Density-matrix bounds for triplet InN as its bond stretches, (6e, 7o)

The bond length is set to r = 1.8, 2.09, 2.5, 3, 3.6, 4.2 and 5.2 Å. At each point H is the Coulomb Hamiltonian of 6 electrons in the 7 natural orbitals of a ³A₂ CASSCF/def2-SVP (core potential on In) solution, with 11 inner orbitals (6 a₁, 1 a₂, 2 b₁, 2 b₂) kept full. This finite model is defined by its integrals in double precision, and its lower bounds say nothing about the continuum.

Orbitals at 2.09 Å (C2v labels; main atomic weights):
1 (a₁): σ; N 2p 64%, In 5s 17%
2 (a₁): σ on In; In 5s 75%, In 5p 17%
3 (b₁), 4 (b₂): N 2pπ
5 (b₁), 6 (b₂): In 5pπ
7 (a₁): σ*; In 5p 50%, N 2p 16%, non-valence 20%

E(r) is H's lowest triplet eigenvalue, in millihartree (mEh) from −243.533 hartree. The correlation energy will mean its depth below Φ, the high-spin determinant of these orbitals with most weight in that state. How do the lower bounds hold up along this path, and what do they prove about its shape?

Energy bounds are rounded outwards (lower ones down, upper ones up). The gaps and percentages that follow come from the printed numbers, and are rounded up where marked ≤.

⟨H⟩ is linear in the one- and two-electron density matrices (the moments), so its minimum under conditions that every state obeys is a lower bound, here certified in interval arithmetic. The minimizing moments are called the optimum. With annihilators a, occupations n = a†a and their total N, ⟨B†B⟩ ≥ 0 for any linear combination B of monomials aa (D), a†a† (Q) or a†a (G). For aaa (T1) or a†aa (T2), the three-electron terms cancel in ⟨B†B + BB†⟩ ≥ 0. With S_z = S = 1, the sum rules are ⟨X(N↑ − 4)⟩ = ⟨X(N↓ − 2)⟩ = ⟨XS₊⟩ = 0 for X = 1 or a†a.

Full CI gives the trial state Ψ (³A₂), which is numerically exact, so the gaps below are the lower bounds' own slack.
r | natural occupations | weight of Φ | correlation energy | E ≤
1.8 Å | 1.98 1.90 1.00 1.00 0.05 0.05 0.02 | 0.94 | 45.2 | 13.422
2.09 Å | 1.97 1.91 1.00 1.00 0.05 0.05 0.04 | 0.93 | 49.3 | −49.199
2.5 Å | 1.94 1.89 1.00 1.00 0.09 0.04 0.04 | 0.90 | 59.2 | −49.220
3 Å | 1.93 1.68 1.00 1.00 0.32 0.04 0.04 | 0.75 | 89.1 | −32.183
3.6 Å | 1.93 1.36 1.00 1.00 0.64 0.04 0.04 | 0.54 | 140 | −25.941
4.2 Å | 1.93 1.19 1.00 1.00 0.81 0.04 0.04 | 0.43 | 181 | −24.861
5.2 Å | 1.93 1.07 1.00 1.00 0.93 0.03 0.03 | 0.36 | 224 | −24.431
At 3.6 Å, 4.2 Å and 5.2 Å, Φ is a poor reference. It may lie well above the Hartree–Fock determinant, which would make the relative gaps there look smaller.

Lower bounds, with each gap as a share of the correlation energy:
r | DQ | DQG | DQG+T1 | DQG+T1+T2
1.8 Å | −462 (1052%) | 8.09 (12%) | 11.00 (5.4%) | 13.340 (0.18%)
2.09 Å | −634 (1186%) | −54.97 (12%) | −51.69 (5.1%) | −49.271 (0.15%)
2.5 Å | −803 (1273%) | −56.11 (12%) | −52.16 (5.0%) | −49.281 (0.10%)
3 Å | −938 (1017%) | −37.62 (6.1%) | −34.56 (2.7%) | −32.219 (0.040%)
3.6 Å | −1033 (719%) | −29.49 (2.5%) | −27.554 (1.2%) | −25.948 (0.0050%)
4.2 Å | −1099 (593%) | −27.85 (1.7%) | −26.213 (0.75%) | −24.863 (≤ 0.0012%)
5.2 Å | −1184 (518%) | −27.21 (1.2%) | −25.641 (0.54%) | −24.432 (≤ 0.00045%)
mean seconds | 0.2 | 0.3 | 0.6 | 4.1

Next is the DQG optimum, uncertified. An eigenvalue is the least value of a condition's mean square over B with coefficients of norm 1 (– if above −10⁻⁵).
r | DQG gap | largest difference from Ψ's occupations | T1 eigenvalue | T2 eigenvalue | gap closed by T1
1.8 Å | 5.332 | 0.031 | −0.0062 | −0.011 | 55%
2.09 Å | 5.771 | 0.024 | −0.0073 | −0.013 | 57%
2.5 Å | 6.89 | 0.040 | −0.011 | −0.019 | 57%
3 Å | 5.437 | 0.027 | −0.013 | −0.030 | 56%
3.6 Å | 3.549 | 0.023 | −0.016 | −0.035 | 55%
4.2 Å | 2.989 | 0.020 | −0.015 | −0.034 | 55%
5.2 Å | 2.779 | 0.019 | −0.014 | −0.033 | 56%

At 2.09 Å, Ψ has the leading weights |2211000⟩ 0.932, |2011200⟩ 0.020, |2011020⟩ 0.020 (digits are occupations of that point's natural orbitals, in order). The DQG optimum violates T2, for example on orbitals 1 [σ], 2 [σ on In] and 7 [σ*]. Take B₁ = a†₇↑a₂↓a₁↓ and B₂ = a†₂↑a₇↓a₁↓ (braces are anticommutators).
rounded mean of | Ψ | DQG
{B₁†, B₁} = n₁↓n₂↓(1−n₇↑) + (1−n₁↓)(1−n₂↓)n₇↑ = n₇↑ + n₁↓n₂↓ − n₁↓n₇↑ − n₂↓n₇↑ | 0.933 | 0.930
{B₂†, B₂} = n₁↓(1−n₂↑)n₇↓ + (1−n₁↓)n₂↑(1−n₇↓) | 0.004 | −0.001
{B₁†, B₂} = −[n₁↓ + (1−n₁↓)]a†₂↑a†₂↓a₇↓a₇↑ = −a†₂↑a†₂↓a₇↓a₇↑ | 0.030 | 0.060
The last column's −0.001 for B₂ is already impossible, and the cross term makes it worse. For B = B₁ − 10B₂, ⟨B†B + BB†⟩ = 0.930 − 100×0.001 − 20×0.060 = −0.370, against 0.733 in Ψ. Alone, this 2×2 block gives E ≥ −54.89, closing 1.4% of the gap.

That optimum also violates T1, for example on orbitals 1 [σ], 2 [σ on In] and 7 [σ*]. Take B₁ = a₇↓a₂↓a₁↑ and B₂ = a₇↓a₁↓a₁↑.
rounded mean of | Ψ | DQG
{B₁†, B₁} = n₁↑n₂↓n₇↓ + (1−n₁↑)(1−n₂↓)(1−n₇↓) = 1 − n₁↑ − n₂↓ − n₇↓ + n₁↑n₂↓ + n₁↑n₇↓ + n₂↓n₇↓ | 0.0057 | 0.0033
{B₂†, B₂} = n₁↑n₁↓n₇↓ + (1−n₁↑)(1−n₁↓)(1−n₇↓) | 0.0022 | 0.0008
{B₁†, B₂} = [n₁↑n₇↓ − (1−n₁↑)(1−n₇↓)]a†₂↓a₁↓ = −(1 − n₁↑ − n₇↓)a†₂↓a₁↓ | 0.0032 | 0.0036
In the last column the cross term's size exceeds the Cauchy–Schwarz limit √(0.0033×0.0008) = 0.0016. For B = B₁ − B₂, ⟨B†B + BB†⟩ = 0.0033 + 0.0008 − 2×0.0036 = −0.0031, against 0.0015 in Ψ. Alone, this 2×2 block gives E ≥ −54.92, closing 0.9% of the gap.

At 2.5 Å, where the DQG gap is largest in mEh, Ψ has the leading weights |2211000⟩ 0.901, |2011200⟩ 0.017, |2111100⟩ 0.015. The DQG optimum violates T1, for example on orbitals 1 [σ], 2 [nonbonding σ] and 6, 7 [In 5pπ]. Take B₁ = a₇↑a₆↑a₂↓ and B₂ = a₇↑a₆↑a₁↓.
rounded mean of | Ψ | DQG
{B₁†, B₁} = n₂↓n₆↑n₇↑ + (1−n₂↓)(1−n₆↑)(1−n₇↑) = 1 − n₂↓ − n₆↑ − n₇↑ + n₂↓n₆↑ + n₂↓n₇↑ + n₆↑n₇↑ | 0.033 | 0.042
{B₂†, B₂} = n₁↓n₆↑n₇↑ + (1−n₁↓)(1−n₆↑)(1−n₇↑) | 0.014 | 0.006
{B₁†, B₂} = [n₆↑n₇↑ − (1−n₆↑)(1−n₇↑)]a†₂↓a₁↓ = −(1 − n₆↑ − n₇↑)a†₂↓a₁↓ | −0.021 | −0.022
In the last column the cross term's size exceeds the Cauchy–Schwarz limit √(0.042×0.006) = 0.016. For B = B₁ + 2B₂, ⟨B†B + BB†⟩ = 0.042 + 4×0.006 − 4×0.022 = −0.022, against 0.005 in Ψ. Alone, this 2×2 block gives E ≥ −56.00, closing 1.6% of the gap.

That optimum also violates T2, for example on orbitals 1 [σ], 2 [nonbonding σ] and 5 [σ*]. Take B₁ = a†₅↑a₂↓a₁↓, B₂ = a†₂↑a₅↓a₁↓ and B₃ = a†₁↑a₅↓a₁↓.
rounded mean of | Ψ | DQG
{B₁†, B₁} = n₁↓n₂↓(1−n₅↑) + (1−n₁↓)(1−n₂↓)n₅↑ = n₅↑ + n₁↓n₂↓ − n₁↓n₅↑ − n₂↓n₅↑ | 0.902 | 0.900
{B₂†, B₂} = n₁↓(1−n₂↑)n₅↓ + (1−n₁↓)n₂↑(1−n₅↓) | 0.028 | 0.019
{B₃†, B₃} = (1−n₁↑)n₁↓n₅↓ + n₁↑(1−n₁↓)(1−n₅↓) | 0.018 | 0.013
{B₁†, B₂} = −[n₁↓ + (1−n₁↓)]a†₂↑a†₂↓a₅↓a₅↑ = −a†₂↑a†₂↓a₅↓a₅↑ | 0.125 | 0.133
{B₁†, B₃} = −[n₁↓ + (1−n₁↓)]a†₁↑a†₂↓a₅↓a₅↑ = −a†₁↑a†₂↓a₅↓a₅↑ | −0.068 | −0.044
{B₂†, B₃} = −[n₁↓n₅↓ − (1−n₁↓)(1−n₅↓)]a†₁↑a₂↑ = (1 − n₁↓ − n₅↓)a†₁↑a₂↑ | −0.018 | −0.018
For B = B₁ − 6B₂ − 4B₃, the last column gives ⟨B†B + BB†⟩ = 0.900 + 36×0.019 + 16×0.013 − 12×0.133 + 8×0.044 − 48×0.018 = −0.316, against 0.378 in Ψ. Alone, this 3×3 block gives E ≥ −56.01, closing 1.5% of the gap.

At 5.2 Å, Ψ has the leading weights |2211000⟩ 0.357, |2111100⟩ 0.318, |2011200⟩ 0.290. The DQG optimum violates T1, for example on orbitals 1 [In 5sσ], 2 [σ], 5 [σ*] and 7 [In 5pπ]. Take B₁ = a₇↓a₅↓a₁↑, B₂ = a₇↓a₂↓a₁↑ and B₃ = a₇↓a₅↑a₁↓.
rounded mean of | Ψ | DQG
{B₁†, B₁} = n₁↑n₅↓n₇↓ + (1−n₁↑)(1−n₅↓)(1−n₇↓) = 1 − n₁↑ − n₅↓ − n₇↓ + n₁↑n₅↓ + n₁↑n₇↓ + n₅↓n₇↓ | 0.011 | 0.011
{B₂†, B₂} = n₁↑n₂↓n₇↓ + (1−n₁↑)(1−n₂↓)(1−n₇↓) | 0.010 | 0.008
{B₃†, B₃} = n₁↓n₅↑n₇↓ + (1−n₁↓)(1−n₅↑)(1−n₇↓) | 0.008 | 0.005
{B₁†, B₂} = [n₁↑n₇↓ − (1−n₁↑)(1−n₇↓)]a†₅↓a₂↓ = −(1 − n₁↑ − n₇↓)a†₅↓a₂↓ | −0.006 | −0.012
{B₁†, B₃} = [n₇↓ + (1−n₇↓)]a†₁↑a†₅↓a₅↑a₁↓ = a†₁↑a†₅↓a₅↑a₁↓ | 0.000 | 0.004
{B₂†, B₃} = [n₇↓ + (1−n₇↓)]a†₁↑a†₂↓a₅↑a₁↓ = a†₁↑a†₂↓a₅↑a₁↓ | 0.000 | 0.009
For B = B₁ + B₂ − B₃, the last column gives ⟨B†B + BB†⟩ = 0.011 + 0.008 + 0.005 − 2×0.012 − 2×0.004 − 2×0.009 = −0.026, against 0.017 in Ψ. Alone, this 3×3 block, the better of two tried, gives E ≥ −27.15, closing 2.2% of the gap.

One point's lower bound and another's upper bound enclose E(5.2 Å) − E(2.5 Å), which the trial energies put at 24.789.
conditions | at least | at most | width over that
DQG | −27.21 − (−49.220) = 22.01 | −24.431 − (−56.11) = 31.679 | 39%
DQG+T1 | −25.641 − (−49.220) = 23.579 | −24.431 − (−52.16) = 27.729 | 17%
DQG+T1+T2 | −24.432 − (−49.220) = 24.788 | −24.431 − (−49.281) = 24.85 | 0.25%
Even the last rung cannot show that 2.5 Å is lower than 2.09 Å.